Ternary alloy on the trillium lattice: how to share the energy among clusters

The infinite trillium lattice has sites (2,1,−1), (0,0,0), (−1,2,1), (1,−1,2), repeated with periods (4,0,0), (0,4,0) and (0,0,4), with metric R² = x² + y² + z². Each site holds an atom X, Y or Z. An X or Y has the energy −μ, and a pair of them has V, labelled by its symmetry class and species. Z has no energy.

class | R² | example | pairs per site
1 | 6 | (2,1,−1) to (0,0,0) | 3

Bound the ground-state energy per site, E₀, for (V₁_XX, V₁_YY, V₁_XY, μ_X, μ_Y) = (4, 2, 1, 7, 8), (5, 4, 4, 3, 5) and (5, 4, 4, 6, 13).

With θ and P the fractions of sites and of ordered pairs that hold those species, the energy per site is E = 3V₁_XX P₁_XX + 3V₁_YY P₁_YY + 6V₁_XY P₁_XY − μ_X θ_X − μ_Y θ_Y. If a cluster's energy ε averages to E over its symmetry images, then E₀ ≥ min ε. Equal shares divide each coefficient by the number of such terms in the cluster. Optimized shares, from a linear program, move weight between terms that are congruent under the lattice's symmetries. Consistent marginals also allow differences of congruent products that are not in H, which average to zero too. Every bound is checked exactly on all states. The clusters need not be nested, and a site's letter also stands for its value.

sites | cluster | terms in θ_X, θ_Y, P₁_XX, P₁_YY, P₁_XY | states up to symmetry
3 | a (−2,1,−1), b (0,0,0), c (−1,2,1) | 3, 3, 3, 3, 6 | 10
4 | a (2,1,−1), b (0,0,0), c (−1,2,1), d (1,−1,2) | 4, 4, 3, 3, 6 | 33
5 | a (1,−1,−2), b (2,1,−1), c (0,0,0), d (4,0,0), e (3,2,1) | 5, 5, 6, 6, 12 | 135
7 | a (1,−1,−2), b (−2,1,−1), c (2,1,−1), d (0,0,0), e (−1,−2,1), f (−1,2,1), g (1,−1,2) | 7, 7, 9, 9, 18 | 414

The 3-site cluster can be checked by hand. The table below lists its states up to symmetry, with their sums of the terms in θ_X, θ_Y, P₁_XX, P₁_YY, P₁_XY, and their energies.
For (4, 2, 1, 7, 8), equal shares for (θ_X, θ_Y, P₁_XX, P₁_YY, P₁_XY) are (−7/3, −8/3, 4, 2, 1), which gives ε₁ ≥ −4.
For (5, 4, 4, 3, 5), equal shares are (−1, −5/3, 5, 4, 4), which gives ε₂ ≥ −5/3.
For (5, 4, 4, 6, 13), equal shares are (−2, −13/3, 5, 4, 4), which gives ε₃ ≥ −14/3.

abc | sums of its terms | 3ε₁ | 3ε₂ | 3ε₃
ZZZ | 0, 0, 0, 0, 0 | 0 | 0 | 0
ZZX | 1, 0, 0, 0, 0 | −7 | −3 | −6
ZZY | 0, 1, 0, 0, 0 | −8 | −5 | −13
ZXX | 2, 0, 1, 0, 0 | −2 | 9 | 3
ZXY | 1, 1, 0, 0, 1 | −12 | 4 | −7
ZYY | 0, 2, 0, 1, 0 | −10 | 2 | −14
XXX | 3, 0, 3, 0, 0 | 15 | 36 | 27
XXY | 2, 1, 1, 0, 2 | −4 | 28 | 14
XYY | 1, 2, 0, 1, 2 | −11 | 23 | 4
YYY | 0, 3, 0, 3, 0 | −6 | 21 | −3

For (4, 2, 1, 7, 8), take species Y where z ≡ 0 mod 3; species X for 2; otherwise species Z (12-site cell). Its moments (θ_X, θ_Y, P₁_XX, P₁_YY, P₁_XY) are (1/3, 1/3, 0, 0, 1/6), so E₀ ≤ −4. The table gives a lowest state of each cluster under equal shares, and its lower bounds. Gaps, in brackets, are relative to the ordering energy (a uniformly random configuration’s energy minus this one’s), −7/3 + 4 = 5/3. Consistent marginals gain nothing over optimized shares on these clusters. An entry “same” repeats the bound to its left.

sites | lowest state | equal | optimized
3 | ZXY | −4 | same
4 | YZYY | −6 (120%) | −9/2 (30%)
5 | XZYXY | −5 (60%) | −4
7 | XXYZXYY | −38/7 (86%) | −4

So E₀ = −4. On 4 sites equal shares pick YZYY, which, averaged over the cluster's symmetries, gives ⟨bʸ⟩ = 0 but ⟨aʸ⟩ = 1 (aˣ is 1 if a holds X, and otherwise 0), although these are congruent.

For (5, 4, 4, 3, 5), take species Y where z ≡ 0 mod 3; otherwise species Z (12-site cell). Its moments are (0, 1/3, 0, 0, 0), so E₀ ≤ −5/3. Gaps, in brackets, are relative to the ordering energy, 3 + 5/3 = 14/3. Consistent marginals gain nothing over optimized shares on these clusters.

sites | lowest state | equal | optimized
3 | ZZY | −5/3 | same
4 | YZYY | −15/4 (45%) | −5/2 (18%)
5 | ZZYZY | −2 (7.1%) | −5/3
7 | ZZYZZYY | −15/7 (10%) | −5/3

So E₀ = −5/3.

For (5, 4, 4, 6, 13), take species Z where z ≡ 0 mod 3; otherwise species Y (12-site cell). Its moments are (0, 2/3, 0, 1/3, 0), so E₀ ≤ −14/3. Gaps, in brackets, are relative to the ordering energy, −2/3 + 14/3 = 4. Consistent marginals gain nothing over optimized shares on these clusters.

sites | lowest state | equal | optimized
3 | ZYY | −14/3 | same
4 | YZYY | −39/4 (127%) | −13/2 (46%)
5 | YZYYY | −32/5 (43%) | −14/3
7 | YYYZYYY | −50/7 (62%) | −14/3

So E₀ = −14/3.

The linear programs for the two largest clusters took 0.06 s on 5 sites and 0.1 s on 7 sites.